A renormalized lower bound for a spin-½ chain with XZ, ZX and X terms

Each site n ∈ ℤ has a spin ½, with Pauli matrices Xₙ, Yₙ, Zₙ, and

H = Σₙ [XₙZₙ₊₁ + 2 ZₙXₙ₊₁ − Xₙ].

Bound the ground-state energy per site, e, by consistent marginals that a matrix-product tensor compresses.

Bounds are rounded outwards (lower ones down, upper ones up). Gaps come from the printed numbers.

Take the matrix-product state with A(↑) = [[1, −1], [1, 0]] and A(↓) = [[3, 1], [−1, −1]]. On the entries 11, 12, 22 of a symmetric M, its transfer map M → ΣAMAᵀ is [[10, 4, 2], [−2, −5, −1], [2, 2, 1]], with leading eigenvalue 9.79. Contracting with the left and right fixed points [[0.838, 0.124], [0.124, 0.162]] and [[0.838, −0.124], [−0.124, 0.162]] (shown rounded) gives ⟨XₙZₙ₊₁⟩ = −0.60640, ⟨ZₙXₙ₊₁⟩ = −0.60640 and ⟨Xₙ⟩ = 0.66615, so e ≤ −2.4853. Bond dimension χ = 16 gives e ≤ −2.491541. The best product state found has −2.244370, which puts the correlation energy at about 0.247171. Gaps to −2.491541, in brackets below, are fractions of that.

Minimizing the energy over density matrices of a window whose left and right marginals agree gives e ≥ −3.163 on 2 sites (272%), −2.558 on 3 (27%), −2.525 on 4 (14%), −2.4995 on 5 (3.2%), −2.4954 on 6 (1.6%) and −2.49241 on 7 (0.35%), the last in 2 s.

Beyond six sites, keep only ω = (1⊗W⊗1)ρ(1⊗W⊗1)ᵀ, of side 4χ², where W sends the inner spins to the product of their matrices: ↑↑ → [[0, −1], [1, −1]], ↑↓ → [[4, 2], [3, 1]], ↓↑ → [[4, −3], [−2, 1]], ↓↓ → [[8, 2], [−2, 0]], and so on. If R and L multiply in one more spin's matrix on the right and on the left, the next length's ω′ ⪰ 0 has tr_right ω′ = (1⊗R)ω(1⊗R)ᵀ and tr_left ω′ = (L⊗1)ω(L⊗1)ᵀ. The true state meets all these conditions whatever the tensor, so each entry below is a lower bound on e. A column ends when it stalls, closes the gap or grows costly.

sites | side of ρ | the tensor above | a χ = 3 tensor with energy −2.49125 | a χ = 4 tensor with energy −2.491532
8 | 256 | −2.49220 (0.27%), 0.2 s | −2.49220 (0.27%), 0.4 s | −2.49220 (0.27%), 2 s
12 | 4096 | −2.49169 (0.060%), 0.3 s | −2.491621 (0.032%), 1 s | −2.491570 (0.012%), 10 s
16 | 65536 | −2.49168 (0.056%), 0.3 s | −2.491607 (0.027%), 2 s | −2.491544 (0.0012%), 19 s
24 | 2²⁴ | −2.49168 (0.056%), 0.5 s | −2.491606 (0.026%), 4 s | −2.491543 (0.00081%), 36 s

Compression leaves a gap of 0.000002 at best in this table, 435 times smaller than the 0.000869 of seven full sites. A random χ = 2 tensor gives −2.4932 (0.67%) on 12 sites. Altogether −2.491543 ≤ e ≤ −2.491541. The lower bound comes from the table's entry for 24 sites and χ = 4, and the upper from the state with χ = 16, by separate certificates that are not printed.

uncertified mean | optimum on 24 sites, χ = 4 | a trial state of large χ
XₙZₙ₊₁ | −0.6055 | −0.6055
ZₙXₙ₊₁ | −0.6055 | −0.6055
Xₙ | 0.6750 | 0.6750